H₄³⁺ as a chain of two pairs: a lower bound from the local energy of a combination of Slater functions

An electron moves around these fixed nuclei, with positions (x, y, z) in bohr:
  1: charge 1 at (0, 0, −4.2)
  2: charge 1 at (0, 0, −1.8)
  3: charge 1 at (0, 0, 1.8)
  4: charge 1 at (0, 0, 4.2)
E is the ground-state energy. In atomic units, without the constant repulsion between the nuclei, H = −∇²/2 + V, where V is the sum over the nuclei of −(charge)/(distance from the nucleus). Write Δ for ∇².
A variational calculation with many Gaussians gives E ≈ −1.4192 (computed). The task is to prove a lower bound without a basis set.

Terms that are alike share a coefficient, and are written as sums:
  Σ is over all the nuclei
  Σ_A is over nuclei 1 and 4
  Σ_B is over nuclei 2 and 3
  Σ_K is over the pairs (1, 2) and (4, 3), 2.4 apart
  Σ_L is over the pair (2, 3), 3.6 apart
Inside a sum, a is the electron's distance from the first nucleus and b from the second. So |∇a| = 1 and Δa = 2/a, and c = ∇a·∇b is the cosine of the angle between the directions to the two nuclei. Also r² = x² + y² + z².

For a positive function P, which may have cusps but no kink across a surface, the local energy of φ = P is
  W = Hφ/φ = V − ΔP/(2P).
For any state ψ, integration by parts gives ⟨ψ|H − W|ψ⟩ = ∫|∇ψ − ψ∇φ/φ|²/2 ≥ 0, so E ≥ inf W (Barta's inequality). If P is a linear combination of fixed functions, W ≥ a given bound is one linear constraint on the coefficients for each point, so the best bound comes from linear programs, and needs no integrals. Only a few constraints are active. Adding a multiple of f to P changes W at the rate ((V − W)f − Δf/2)/P. The sum of these rates, weighted by the active constraints' Lagrange multipliers, is the rate at which the best bound starts to change, so it gives the coefficient's sign. The exception is an f that outgrows P far away, as a negative coefficient would then make P negative. Limits are for ε → 0⁺. Where W diverges, the constraint is that its leading coefficient is not negative, and the rates are those of that coefficient. The rates use the printed coefficients. Multipliers and optimized values are only computed. The multipliers add up to 1, apart from those where W diverges, and negligible ones are left out. “Proved” means that P > 0 and W ≥ the bound were verified for all configurations by interval arithmetic on boxes, with 1/r as a coordinate far away, and with each pole bounded through its coefficient. Proved bounds are rounded down, and the gaps and their percentages come from the bounds and E as printed.

Far away, W tends to −k²/2 if P falls off as exp(−kr), so the bound can only approach E if k ≤ √(−2E) ≈ 1.68. Start with equal orbitals on all the nuclei, P = Σ(exp(−1.4a)). At a nucleus, W has a pole with coefficient 1.4/P minus the charge. For one nucleus of each kind:
  nucleus 1: P ≈ 1.035, coefficient 0.353
  nucleus 2: P ≈ 1.041, coefficient 0.345
No pole is negative, and E ≥ −1.84 is proved, which leaves a gap of 0.42 to the computed E. W is lowest at (0, 0, 3), 1.2 from nuclei 3 and 4, which is constraint (1).

Each new term comes from a scan of simple ones, with exponents and constants sized from the variational calculation. Every candidate in turn is added, with all the coefficients roughly optimized, and is set aside if that fails or makes them very large. One of the rest is picked by how close its bound comes to the computed E, with a penalty for a long formula. The other candidates shown are sampled afterwards, favouring those that gain, but leaving out any that beat it or nearly tie. Pairs of the candidates shown are tried too, though some may be skipped. A pair is kept only if it looks clearly better than those tried that include the term picked and have no tiny coefficient. The search also tries dropping a term that it added earlier. These tries are reported only when they are adopted.

Round 1. About 70 candidates are tried for a term βf, including these:
  f = exp(−2√(2 + r²)), Δf = (4r²/(2 + r²) + 2r²/((2 + r²)√(2 + r²)) − 6/√(2 + r²)) exp(−2√(2 + r²)).
  f = exp(−2√(5 + r²)), Δf = (4r²/(5 + r²) + 2r²/((5 + r²)√(5 + r²)) − 6/√(5 + r²)) exp(−2√(5 + r²)).
  f = Σ_B(a² exp(−2a)), Δf = Σ_B((6 − 12a + 4a²) exp(−2a)).
  f = Σ_A(a exp(−1.4a)), Δf = Σ_A((2/a − 5.6 + 1.96a) exp(−1.4a)). It outgrows P far away, so β ≥ 0.
With all the coefficients optimized again:
  f | rate at (1) | best β | bound
  exp(−2√(2 + r²)) | −0.0041 | no gain (meaning under about 1% of what is left to gain)
  exp(−2√(5 + r²)) | −0.0013 | no gain
  Σ_B(a² exp(−2a)) | 0.25 | 0.62 | −1.71
  Σ_A(a exp(−1.4a)) | 0.28 | 0.11 | −1.81
Keep Σ_B(a² exp(−2a)), so that P = Σ(exp(−1.4a)) + β Σ_B(a² exp(−2a)).
With β = 0.6, E ≥ −1.72 is proved, which leaves a gap of 0.30.

Round 2. About 70 candidates are tried for a term γf, including these:
  f = Σ_K(exp(−1.4a − 0.7b)), Δf = Σ_K((−2.8/a − 1.4/b + 2.45 + 1.96c) exp(−1.4a − 0.7b)).
  f = Σ_K(exp(−1.4b)/(1 + a)), Δf = Σ_K((−2.8/(b(1 + a)) + 1.96/(1 + a) − 2/(a(1 + a)²) + 2.8c/(1 + a)² + 2/(1 + a)³) exp(−1.4b)).
  f = Σ_K(exp(−0.7a − 0.7b)/(a + b)), Δf = Σ_K((−1.4/(a(a + b)) − 1.4/(b(a + b)) + 0.98(1 + c)/(a + b) − 2/(a(a + b)²) − 2/(b(a + b)²) + 2.8(1 + c)/(a + b)² + 4(1 + c)/(a + b)³) exp(−0.7a − 0.7b)).
  f = Σ_A(exp(−1.4a)), Δf = Σ_A((1.96 − 2.8/a) exp(−1.4a)).
  f = z² exp(−1.4√(5 + r²))/(5 + r²), Δf = (2/(5 + r²) − 9.8z²/((5 + r²)√(5 + r²)) − 14z²/(5 + r²)² + 1.96r²z²/(5 + r²)² + 7r²z²/((5 + r²)²√(5 + r²)) + 8r²z²/(5 + r²)³) exp(−1.4√(5 + r²)).
  f = Σ_A(exp(−1.4a)/(1 + a)), Δf = Σ_A((−2.8/(a(1 + a)) + 1.96/(1 + a) − 2/(a(1 + a)²) + 2.8/(1 + a)² + 2/(1 + a)³) exp(−1.4a)).
  f = Σ_L((a − b)² exp(−0.7a − 0.7b)), Δf = Σ_L((4(a − b)/a − 1.4(a − b)²/a − 4(a − b)/b − 1.4(a − b)²/b + 4(1 − c) + 0.98(1 + c)(a − b)²) exp(−0.7a − 0.7b)).
With all the coefficients optimized again:
  f | best γ | bound
  Σ_K(exp(−1.4a − 0.7b)) | 1.7 | −1.594
  Σ_K(exp(−1.4b)/(1 + a)) | 1.4 | −1.590
  Σ_K(exp(−0.7a − 0.7b)/(a + b)) | 0.59 | −1.577
  Σ_A(exp(−1.4a)) | no gain
  z² exp(−1.4√(5 + r²))/(5 + r²) | −14 | −1.685
  Σ_A(exp(−1.4a)/(1 + a)) | −0.24 | −1.682
  Σ_L((a − b)² exp(−0.7a − 0.7b)) | −0.15 | −1.705
Keep Σ_K(exp(−0.7a − 0.7b)/(a + b)), so that P = Σ(exp(−1.4a)) + β Σ_B(a² exp(−2a)) + γ Σ_K(exp(−0.7a − 0.7b)/(a + b)).
With γ = 0.6 and β = 0.58, E ≥ −1.581 is proved, which leaves a gap of 0.16.
At the optimum, the active constraints are:
  (1) (0, 0, 0), 1.8 from nuclei 2 and 3: multiplier 0.73
  (2) (0.2, 0, 2.2), 0.45 from nucleus 3: multiplier 0.15
  (3) (0, 0, 1.4), 0.40 from nucleus 3: multiplier 0.12

Round 3. About 70 candidates are tried for a term δf, including these:
  f = Σ_L(exp(−0.7a − 1.4b) + exp(−1.4a − 0.7b)), Δf = Σ_L((−1.4/a − 2.8/b + 2.45 + 1.96c) exp(−0.7a − 1.4b) + (−2.8/a − 1.4/b + 2.45 + 1.96c) exp(−1.4a − 0.7b)).
  f = exp(−1.4√(2 + r²)), Δf = (1.96r²/(2 + r²) + 1.4r²/((2 + r²)√(2 + r²)) − 4.2/√(2 + r²)) exp(−1.4√(2 + r²)).
  f = z² exp(−1.4√(5 + r²))/(5 + r²).
  f = Σ_B(a³ exp(−1.4a)), Δf = Σ_B((12a − 11.2a² + 1.96a³) exp(−1.4a)). It outgrows P far away, so δ ≥ 0.
  f = Σ_B(exp(−2a)), Δf = Σ_B((4 − 4/a) exp(−2a)).
  f = Σ_L(exp(−1.4b)/(1 + a) + exp(−1.4a)/(1 + b)), Δf = Σ_L((−2.8/(a(1 + b)) + 1.96/(1 + b) − 2/(b(1 + b)²) + 2.8c/(1 + b)² + 2/(1 + b)³) exp(−1.4a) + (−2.8/(b(1 + a)) + 1.96/(1 + a) − 2/(a(1 + a)²) + 2.8c/(1 + a)² + 2/(1 + a)³) exp(−1.4b)).
  f = Σ_K(b exp(−1.4a)), Δf = Σ_K((2/b − 2.8b/a + 1.96b − 2.8c) exp(−1.4a)). It outgrows P far away, so δ ≥ 0.
With all the coefficients optimized again:
  f | rates at (1), (2), (3) | weighted sum | best δ | bound
  Σ_L(exp(−0.7a − 1.4b) + exp(−1.4a − 0.7b)) | 0.15, −0.025, 0.16 | 0.12 | 0.38 | −1.543
  exp(−1.4√(2 + r²)) | 0.75, −0.060, −0.13 | 0.52 | 0.11 | −1.548
  z² exp(−1.4√(5 + r²))/(5 + r²) | −0.032, −0.0064, −0.0024 | −0.025 | −2.1 | −1.549
  Σ_B(a³ exp(−1.4a)) | 0.92, −1.9, −2.3 | 0.11 | no gain
  Σ_B(exp(−2a)) | −0.18, 0.54, 0.81 | 0.047 | 0.38 | −1.573
  Σ_L(exp(−1.4b)/(1 + a) + exp(−1.4a)/(1 + b)) | 0.075, 0.046, 0.22 | 0.088 | 0.65 | −1.541
  Σ_K(b exp(−1.4a)) | −0.0070, −0.37, −0.063 | −0.068 | no gain
Keep Σ_L(exp(−1.4b)/(1 + a) + exp(−1.4a)/(1 + b)), so that P = Σ(exp(−1.4a)) + β Σ_B(a² exp(−2a)) + γ Σ_K(exp(−0.7a − 0.7b)/(a + b)) + δ Σ_L(exp(−1.4b)/(1 + a) + exp(−1.4a)/(1 + b)).
With δ = 0.6, γ = 1.5 and β = 0.6, E ≥ −1.545 is proved, which leaves a gap of 0.13.
At the optimum, the active constraints are:
  (1) (1.15, 0, 3.35), 1.4 from nucleus 4: multiplier 0.46
  (2) (2.8, 0, 0), 3.3 from nuclei 2 and 3: multiplier 0.38
  (3) (0.4, 0, 1.7), 0.41 from nucleus 3: multiplier 0.11
  (4) (0.5, 0, 0), 1.9 from nuclei 2 and 3: multiplier 0.05

Round 4. So far k = 1.4. Try other values in P = Σ(exp(−ka)) + β Σ_B(a² exp(−2a)) + γ Σ_K(exp(−0.5ka − 0.5kb)/(a + b)) + δ Σ_L(exp(−kb)/(1 + a) + exp(−ka)/(1 + b)), optimizing the coefficients for each:
  k = 1.2: −1.491
  k = 1.3: −1.513
  k = 1.4: −1.541
  k = 1.5: −1.598
  k = 1.6: −1.672
Keep k = 1.2, so that P = Σ(exp(−1.2a)) + β Σ_B(a² exp(−2a)) + γ Σ_K(exp(−0.6a − 0.6b)/(a + b)) + δ Σ_L(exp(−1.2b)/(1 + a) + exp(−1.2a)/(1 + b)).
With δ = 2, γ = 2.4 and β = 0.24, E ≥ −1.493 is proved, which leaves a gap of 0.074.
At the optimum, the active constraints are:
  (1) (0.66, 0, 1.92), 0.67 from nucleus 3: multiplier 0.604
  (2) (1.1, 0, 2.8), 1.5 from nucleus 3: multiplier 0.39
  (3) (1.3, 0, 0), 2.2 from nuclei 2 and 3: multiplier 0.006

Round 5. About 70 candidates are tried for a term ηf, including these:
  f = Σ_K(b² exp(−1.2a)), Δf = Σ_K((6 − 2.4b²/a + 1.44b² − 4.8bc) exp(−1.2a)). It outgrows P far away, so η ≥ 0.
  f = Σ_B(a² exp(−4a)), Δf = Σ_B((6 − 24a + 16a²) exp(−4a)).
  f = Σ_K(a exp(−1.2b)), Δf = Σ_K((2/a − 2.4a/b + 1.44a − 2.4c) exp(−1.2b)). It outgrows P far away, so η ≥ 0.
  f = Σ_K(exp(−2a − 2b)), Δf = Σ_K((−4/a − 4/b + 8 + 8c) exp(−2a − 2b)).
  f = Σ_K((a − b) exp(−1.2a)), Δf = Σ_K((2/a − 2/b − 4.8 + 2.4b/a + 1.44a − 1.44b + 2.4c) exp(−1.2a)).
With all the coefficients optimized again:
  f | rates at (1), (2), (3) | weighted sum | best η | bound
  Σ_K(b² exp(−1.2a)) | −0.23, −0.88, 0.019 | −0.48 | no gain
  Σ_B(a² exp(−4a)) | 0.084, −0.017, −0.015 | 0.044 | 0.28 | −1.484
  Σ_K(a exp(−1.2b)) | 0.033, −0.25, 0.36 | −0.075 | no gain
  Σ_K(exp(−2a − 2b)) | −0.0037, −0.0040, −0.000081 | −0.0038 | −9.8 | −1.472
  Σ_K((a − b) exp(−1.2a)) | 0.020, 0.33, −0.015 | 0.14 | 0.071 | −1.485
Keep Σ_K(exp(−2a − 2b)), so that P = Σ(exp(−1.2a)) + β Σ_B(a² exp(−2a)) + γ Σ_K(exp(−0.6a − 0.6b)/(a + b)) + δ Σ_L(exp(−1.2b)/(1 + a) + exp(−1.2a)/(1 + b)) + η Σ_K(exp(−2a − 2b)).
With η = −10, δ = 6, γ = 5 and β = 0.36, E ≥ −1.474 is proved, which leaves a gap of 0.055.
At the optimum, the active constraints are:
  (1) (1.9, 0, 0), 2.6 from nuclei 2 and 3: multiplier 0.56
  (2) (0.64, 0, 2.13), 0.72 from nucleus 3: multiplier 0.44
  (3) (ε, 0, 4.2), on nucleus 4: the coefficient of 1/ε in W, multiplier 0.058

Round 6. About 70 candidates are tried for a term ζf, including these:
  f = Σ_K(ab exp(−a − b)), Δf = Σ_K((2a/b + 2b/a − 4a − 4b + 2c + 2ab − 2ac − 2bc + 2abc) exp(−a − b)).
  f = Σ_B(exp(−1.2a)), Δf = Σ_B((1.44 − 2.4/a) exp(−1.2a)).
  f = Σ_A(a² exp(−2a)), Δf = Σ_A((6 − 12a + 4a²) exp(−2a)).
  f = Σ_L(exp(−2a − 2b)), Δf = Σ_L((−4/a − 4/b + 8 + 8c) exp(−2a − 2b)).
  f = Σ_L((a − b)² exp(−0.6a − 0.6b)), Δf = Σ_L((4(a − b)/a − 1.2(a − b)²/a − 4(a − b)/b − 1.2(a − b)²/b + 4(1 − c) + 0.72(1 + c)(a − b)²) exp(−0.6a − 0.6b)).
With all the coefficients optimized again:
  f | best ζ | bound
  Σ_K(ab exp(−a − b)) | −0.19 | −1.470
  Σ_B(exp(−1.2a)) | 0.33 | −1.469
  Σ_A(a² exp(−2a)) | −0.076 | −1.471
  Σ_L(exp(−2a − 2b)) | −55 | −1.459
  Σ_L((a − b)² exp(−0.6a − 0.6b)) | −0.037 | −1.468
Some of their pairs, including the one that looked best, as ζf + κg:
  f | g | best ζ, κ | bound
  Σ_K(ab exp(−a − b)) | Σ_L(exp(−2a − 2b)) | −0.081, −57 | −1.459
  Σ_L(exp(−2a − 2b)) | Σ_L((a − b)² exp(−0.6a − 0.6b)) | −44, −0.028 | −1.457
  Σ_B(exp(−1.2a)) | Σ_L((a − b)² exp(−0.6a − 0.6b)) | 0.76, −0.12 | −1.450
  Σ_A(a² exp(−2a)) | Σ_L((a − b)² exp(−0.6a − 0.6b)) | −0.21, −0.052 | −1.464
Keep Σ_B(exp(−1.2a)) and Σ_L((a − b)² exp(−0.6a − 0.6b)), so that P = Σ(exp(−1.2a)) + β Σ_B(a² exp(−2a)) + γ Σ_K(exp(−0.6a − 0.6b)/(a + b)) + δ Σ_L(exp(−1.2b)/(1 + a) + exp(−1.2a)/(1 + b)) + η Σ_K(exp(−2a − 2b)) + ζ Σ_B(exp(−1.2a)) + κ Σ_L((a − b)² exp(−0.6a − 0.6b)).
With κ = −0.12, ζ = 0.75, η = −10, δ = 2.5, γ = 4.1 and β = 0.29, E ≥ −1.451 is proved, which leaves a gap of 0.032.

In all, P = Σ(exp(−1.2a)) + 0.29 Σ_B(a² exp(−2a)) + 4.1 Σ_K(exp(−0.6a − 0.6b)/(a + b)) + 2.5 Σ_L(exp(−1.2b)/(1 + a) + exp(−1.2a)/(1 + b)) − 10 Σ_K(exp(−2a − 2b)) + 0.75 Σ_B(exp(−1.2a)) − 0.12 Σ_L((a − b)² exp(−0.6a − 0.6b))
gives E ≥ −1.451. The gap is 2.2% of the binding energy, −E.